Handy–Bessis bounds for the potential 0.5/r⁸ + r⁶ (five dimensions, ℓ = 3)

A particle in five dimensions has H = ½p² + V(r), with V = 0.5/r⁸ + r⁶ and ħ = m = 1. Its angular momentum is ℓ = 3. Bound the lowest level of this sector, E₀.

Bounds, including derived ones, are rounded outwards (lower ones down, upper ones up). Widths come from the printed numbers.

The reduced radial function u obeys −0.5u″ + Uu = Eu, with U = 0.5r⁻⁸ + 10r⁻² + r⁶, and vanishes at the origin faster than any power. The lowest state has no node, so μₜ = ∫rᵗu dr are the moments of a positive measure. For a test function h, (H − E)h = R with
  R = −0.5h″ + (r⁶ + 10r⁻² + 0.5r⁻⁸ − E)h.
At E = E₀, ∫Ru dr = 0. Taking h = rᵗ for any integer t gives
  μₜ₊₆ − Eμₜ − 0.5(t + 4)(t − 5)μₜ₋₂ + 0.5μₜ₋₈ = 0
With μ₀ = 1, in terms of E, μ₁, μ₋₁, μ₋₂, μ₋₃, μ₄, μ₋₄, μ₅, μ₆ and μ₇,
  μ₋₈ = 2E − 20μ₋₂ − 2μ₆
  μ₋₉ = 2Eμ₋₁ − 18μ₋₃ − 2μ₅
  μ₋₇ = 2Eμ₁ − 20μ₋₁ − 2μ₇
  μ₋₁₀ = 2Eμ₋₂ − 2μ₄ − 14μ₋₄

Their Hankel matrix must be positive, also when weighted by r. Where that fails, some h has R > 0, which the integral above forbids at E₀. At E = 12,
  h = r² − 6r + 11.79 − 8.34r⁻¹ + 2r⁻²
  h″ = 2 − 16.68r⁻³ + 12r⁻⁴
  R = r⁸ − 6r⁷ + 11.79r⁶ − 8.34r⁵ + 2r⁴ − 12r² + 72r − 132.48 + 40.08r⁻¹ + 93.9r⁻² − 75.06r⁻³ + 14r⁻⁴ + 0.5r⁻⁶ − 3r⁻⁷ + 5.895r⁻⁸ − 4.17r⁻⁹ + r⁻¹⁰
R is positive for r > 0, with minimum 0.0073 at r ≈ 1.22. As h > 0 too, the local energy E + R/h exceeds E, and E₀ > 12 (Barta).
At E = 14,
  h = r³ − 5.7r² + 12.5r − 13.544 + 7.903r⁻¹ − 2.4r⁻² + 0.3r⁻³
  h″ = 6r − 11.4 + 15.806r⁻³ − 14.4r⁻⁴ + 3.6r⁻⁵
  R = r⁹ − 5.7r⁸ + 12.5r⁷ − 13.544r⁶ + 7.903r⁵ − 2.4r⁴ − 13.7r³ + 79.8r² − 168r + 138.316 + 14.358r⁻¹ − 101.84r⁻² + 66.927r⁻³ − 16.8r⁻⁴ + 1.7r⁻⁵ − 2.85r⁻⁶ + 6.25r⁻⁷ − 6.772r⁻⁸ + 3.9515r⁻⁹ − 1.2r⁻¹⁰ + 0.15r⁻¹¹
R is positive for r > 0, with minimum 0.0028 at r ≈ 1.18. Also h > 0, so E₀ > 14.
At E = 16.3,
  h = r⁴ − 8.5r³ + 29.9r² − 56.684r + 63.527 − 43.507r⁻¹ + 17.94r⁻² − 4.1r⁻³ + 0.4r⁻⁴
  h″ = 12r² − 51r + 59.8 − 87.014r⁻³ + 107.64r⁻⁴ − 49.2r⁻⁵ + 8r⁻⁶
  R = r¹⁰ − 8.5r⁹ + 29.9r⁸ − 56.684r⁷ + 63.527r⁶ − 43.507r⁵ + 1.64r⁴ + 134.45r³ − 482.97r² + 864.4492r − 766.3901 + 142.3241r⁻¹ + 342.848r⁻² − 324.733r⁻³ + 119.56r⁻⁴ − 20.65r⁻⁵ + 14.95r⁻⁶ − 28.342r⁻⁷ + 31.7635r⁻⁸ − 21.7535r⁻⁹ + 8.97r⁻¹⁰ − 2.05r⁻¹¹ + 0.2r⁻¹²
R is positive for r > 0, with minimum 0.0018 at r ≈ 1.02. Here h changes sign at r ≈ 0.617 and 1.84. Kept only where h < 0, so that hR < 0, the test function is a trial state of energy below E, so E₀ < 16.3.
The table has the best bounds found as more moments are used, each with an exactly checked h. Diagonalization guides the search for E. The interval's width is relative to the first excitation energy in this sector, E₁ − E₀ ≈ 12.1.

moments | matrix size | E₀ | width | seconds
r⁻⁸ to r⁶ | 8 | ≥ 9.9 | — | 0.03
r⁻⁹ to r⁷ | 9 | ≥ 9.9 | — | 0.05
r⁻¹¹ to r⁹ | 11 | [14.4, 22.9] | 0.70 | 0.08
r⁻¹³ to r¹¹ | 13 | [15.17, 15.93] | 0.063 | 0.1
r⁻¹⁵ to r¹³ | 15 | [15.44, 15.530] | 0.0074 | 0.2
r⁻¹⁷ to r¹⁵ | 17 | [15.5038, 15.515] | 9.3×10⁻⁴ | 0.2
r⁻²¹ to r¹⁹ | 21 | [15.50566, 15.50580] | 1.2×10⁻⁵ | 0.4

With moments from r⁻¹³ to r¹¹: without the matrix weighted by r, only E₀ ≥ 11.9 is found.

Let E* be the lowest level for ℓ = 4. With test functions h,
  R = −0.5h″ + (r⁶ + 15r⁻² + 0.5r⁻⁸ − E)h
  μₜ₊₆ − Eμₜ − 0.5(t + 5)(t − 6)μₜ₋₂ + 0.5μₜ₋₈ = 0
  μ₋₈ = 2E − 30μ₋₂ − 2μ₆
  μ₋₉ = 2Eμ₋₁ − 28μ₋₃ − 2μ₅
  μ₋₇ = 2Eμ₁ − 30μ₋₁ − 2μ₇
At E = 15.3,
  h = r² − 5.7r + 10.9 − 7.9r⁻¹ + 2r⁻²
  h″ = 2 − 15.8r⁻³ + 12r⁻⁴
  R = r⁸ − 5.7r⁷ + 10.9r⁶ − 7.9r⁵ + 2r⁴ − 15.3r² + 87.21r − 152.77 + 35.37r⁻¹ + 132.9r⁻² − 110.6r⁻³ + 24r⁻⁴ + 0.5r⁻⁶ − 2.85r⁻⁷ + 5.45r⁻⁸ − 3.95r⁻⁹ + r⁻¹⁰
R is positive for r > 0, with minimum 0.042 at r ≈ 1.27. Also h > 0, so E* > 15.3.
At E = 30,
  h = r³ − 10r² + 38r − 67.69 + 59.1r⁻¹ − 24.7r⁻² + 4r⁻³
  h″ = 6r − 20 + 118.2r⁻³ − 148.2r⁻⁴ + 48r⁻⁵
  R = r⁹ − 10r⁸ + 38r⁷ − 67.69r⁶ + 59.1r⁵ − 24.7r⁴ − 26r³ + 300r² − 1128r + 1890.7 − 1203r⁻¹ − 274.35r⁻² + 707.4r⁻³ − 296.4r⁻⁴ + 36.5r⁻⁵ − 5r⁻⁶ + 19r⁻⁷ − 33.845r⁻⁸ + 29.55r⁻⁹ − 12.35r⁻¹⁰ + 2r⁻¹¹
R is positive for r > 0, with minimum 0.044 at r ≈ 0.826. Here h changes sign at r ≈ 0.731 and 1.75, so E* < 30.
Moments from r⁻²¹ to r¹⁹ put E* in [19.22915, 19.22938], and E* − E₀ in [3.72335, 3.72372].